Counting the bound states of a well between two plateaus

(a) A particle on the line has H = −d²/dx² + V with V = −tanh⁴x − (1/4) tanh³x + 8 tanh²x (ħ²/2m = 1). How many levels E₀ < E₁ < … lie below the continuum? Also enclose the highest of them.
(b) As in (a), with V = −tanh⁴x − (1/2) tanh³x + 8 tanh²x.
(c) As in (a), with V = −tanh⁴x − tanh³x + 8 tanh²x.

Bounds are rounded outwards (lower ones down, upper ones up). Gaps and percentages come from the rounded numbers as printed.

(a) Put t = tanh x ∈ (−1, 1), so that t′ = 1 − t² and V = −t⁴ − t³/4 + 8t², which tends to 29/4 on the left and 27/4 on the right. The continuum starts at 27/4, which is also the min–max value of any level that doesn't exist.

The Rosen–Morse potential V₀ = 117t²/16 − 9t/40 has levels eₙ = 117/16 − (9/4 − n)² − (81/6400)/(9/4 − n)² while 9/4 − n > 3√5/20, and a continuum from 567/80. Since
  V − V₀ + 27/80 = −t⁴ − t³/4 + 11t²/16 + 9t/40 + 27/80 = (1 − t)[(15/64)(t + 6/5)² + t²(t + 65/64)] ≥ 0
min–max gives E₂ ≥ 567/80 − 27/80 = 27/4. So there are at most two levels.

Take φ = sech x and the orthogonal χ = tφ. Matrix elements are taken as (g, Hh) = ∫(g′h′ + Vgh). Averaging over the normalized φ², (n + 2)⟨tⁿ⁺¹⟩ = n⟨tⁿ⁻¹⟩, so ⟨t⟩ = 0, ⟨t²⟩ = 1/3, ⟨t³⟩ = 0, ⟨t⁴⟩ = 1/5, ⟨t⁵⟩ = 0 and ⟨t⁶⟩ = 1/7. Then
  (φ, Hφ) = ⟨−t⁴ − t³/4 + 9t²⟩ = −1/5 + 3 = 14/5
  (φ, Hχ) = ⟨−t⁵ − t⁴/4 + 10t³ − t⟩ = −1/20
  (χ, Hχ) = ⟨−t⁶ − t⁵/4 + 12t⁴ − 4t² + 1⟩ = −1/7 + 12/5 − 4/3 + 1 = 202/105
  ‖χ‖² = ⟨t²⟩ = 1/3
The Ritz values solve (E − 14/5)(E − 202/35) = 3/400, so E₀ ≤ 30/7 − √((52/35)² + 3/400) < 2.798 and E₁ ≤ 30/7 + √((52/35)² + 3/400) < 5.774. That is below 27/4, so the count is exactly two.

The Rosen–Morse potential V₀ = 176t²/25 − 33t/125 has levels eₙ = 176/25 − (11/5 − n)² − (1089/62500)/(11/5 − n)² while 11/5 − n > √330/50, and a continuum from 847/125. Since
  V − V₀ + 3/50 = −t⁴ − t³/4 + 24t²/25 + 33t/125 + 3/50 = (t + 1)[(1 − t)[(t + 1/8)² + 39/1600] + 7/500] + 3/500 ≥ 0
min–max gives E₁ ≥ 55879/10000 − 3/50 = 55279/10000.

So 5.527 ≤ E₁ ≤ 5.774, a gap of 25% of its binding energy (1.00). Numerically (uncertified) E₁ ≈ 5.7465. On the same scale the lower bound misses it by 22%, and the upper by 2.8%.

(b) Put t = tanh x ∈ (−1, 1), so that t′ = 1 − t² and V = −t⁴ − t³/2 + 8t², which tends to 15/2 on the left and 13/2 on the right. The continuum starts at 13/2, which is also the min–max value of any level that doesn't exist.

The Rosen–Morse potential V₀ = 70t²/9 − 7t/18 has levels eₙ = 70/9 − (7/3 − n)² − (49/1296)/(7/3 − n)² while 7/3 − n > √7/6, and a continuum from 133/18. Since
  V − V₀ + 8/9 = −t⁴ − t³/2 + 2t²/9 + 7t/18 + 8/9 = (1 − t)[(t + 1)[(t + 1/4)² + 103/144] + 1/9] ≥ 0
min–max gives E₂ ≥ 133/18 − 8/9 = 13/2. So there are at most two levels.

Take φ = e^(x/4) sech x and the orthogonal χ = (t − 1/4)φ. Averaging over the normalized φ², (n + 2)⟨tⁿ⁺¹⟩ = n⟨tⁿ⁻¹⟩ + (1/2)⟨tⁿ⟩, so ⟨t⟩ = 1/4, ⟨t²⟩ = 3/8, ⟨t³⟩ = 11/64, ⟨t⁴⟩ = 31/128, ⟨t⁵⟩ = 69/512 and ⟨t⁶⟩ = 187/1024. Then
  (φ, Hφ) = ⟨−t⁴ − t³/2 + 9t² − t/2 + 1/16⟩ = −31/128 − 11/128 + 27/8 − 1/8 + 1/16 = 191/64
  (φ, Hχ) = ⟨−t⁵ − t⁴/4 + 81t³/8 − 3t² − 13t/16 + 15/64⟩ = −69/512 − 31/512 + 891/512 − 9/8 − 13/64 + 15/64 = 231/512
  (χ, Hχ) = ⟨−t⁶ + 195t⁴/16 − 193t³/32 − 3t² + 15t/16 + 225/256⟩ = −187/1024 + 6045/2048 − 2123/2048 − 9/8 + 15/64 + 225/256 = 881/512
  ‖χ‖² = ⟨t² − t/2 + 1/16⟩ = 3/8 − 1/8 + 1/16 = 5/16
The Ritz values solve (E − 191/64)(E − 881/160) = 53361/81920, so E₀ ≤ 2717/640 − √((807/640)² + 53361/81920) < 2.749 and E₁ ≤ 2717/640 + √((807/640)² + 53361/81920) < 5.743. That is below 13/2, so the count is exactly two.

The Rosen–Morse potential V₀ = 176t²/25 − 66t/125 has levels eₙ = 176/25 − (11/5 − n)² − (1089/15625)/(11/5 − n)² while 11/5 − n > √165/25, and a continuum from 814/125. Since
  V − V₀ + 1/12 = −t⁴ − t³/2 + 24t²/25 + 66t/125 + 1/12 = (t + 1/4)²[(t + 1)(1 − t) + 9/400] + (67t/4000 + 373/19200) ≥ 0
min–max gives E₁ ≥ 13879/2500 − 1/12 = 10253/1875.

So 5.468 ≤ E₁ ≤ 5.743, a gap of 35% of its binding energy (0.784). Numerically (uncertified) E₁ ≈ 5.7160. On the same scale the lower bound misses it by 32%, and the upper by 3.4%.

(c) Put t = tanh x ∈ (−1, 1), so that t′ = 1 − t² and V = −t⁴ − t³ + 8t², which tends to 8 on the left and 6 on the right. The continuum starts at 6, which is also the min–max value of any level that doesn't exist.

The Rosen–Morse potential V₀ = 6t² has levels eₙ = 6 − (2 − n)² while 2 − n > 0, and a continuum from 6. Since
  V − V₀ = −t⁴ − t³ + 2t² = t²(1 − t)(t + 2) ≥ 0
min–max gives E₂ ≥ 6. So there are at most two levels.

Take φ = e^(x/3) sech x and the orthogonal χ = (t − 1/3)φ. Averaging over the normalized φ², (n + 2)⟨tⁿ⁺¹⟩ = n⟨tⁿ⁻¹⟩ + (2/3)⟨tⁿ⟩, so ⟨t⟩ = 1/3, ⟨t²⟩ = 11/27, ⟨t³⟩ = 19/81, ⟨t⁴⟩ = 67/243, ⟨t⁵⟩ = 409/2187 and ⟨t⁶⟩ = 1409/6561. Then
  (φ, Hφ) = ⟨−t⁴ − t³ + 9t² − 2t/3 + 1/9⟩ = −67/243 − 19/81 + 11/3 − 2/9 + 1/9 = 740/243
  (φ, Hχ) = ⟨−t⁵ − 2t⁴/3 + 31t³/3 − 4t² − 2t/3 + 8/27⟩ = −409/2187 − 134/729 + 589/243 − 44/27 − 2/9 + 8/27 = 1088/2187
  (χ, Hχ) = ⟨−t⁶ − t⁵/3 + 113t⁴/9 − 73t³/9 − 20t²/9 + 32t/27 + 64/81⟩ = −1409/6561 − 409/6561 + 7571/2187 − 1387/729 − 220/243 + 32/81 + 64/81 = 3416/2187
  ‖χ‖² = ⟨t² − 2t/3 + 1/9⟩ = 11/27 − 2/9 + 1/9 = 8/27
The Ritz values solve (E − 740/243)(E − 427/81) = 147968/177147, so E₀ ≤ 2021/486 − √((541/486)² + 147968/177147) < 2.719 and E₁ ≤ 2021/486 + √((541/486)² + 147968/177147) < 5.599. That is below 6, so the count is exactly two.

The Rosen–Morse potential V₀ = 176t²/25 − 22t/25 has levels eₙ = 176/25 − (11/5 − n)² − (121/625)/(11/5 − n)² while 11/5 − n > √11/5, and a continuum from 154/25. Since
  V − V₀ + 1/5 = −t⁴ − t³ + 24t²/25 + 22t/25 + 1/5 = (t + 2/5)²[(1 − t)(t + 6/5) + 1/625] + (49/625)(t − 11/35)² ≥ 0
min–max gives E₁ ≥ 4919/900 − 1/5 = 4739/900.

So 5.265 ≤ E₁ ≤ 5.599, a gap of 81% of its binding energy (0.411). Numerically (uncertified) E₁ ≈ 5.5894. On the same scale the lower bound misses it by 79%, and the upper by 2.3%.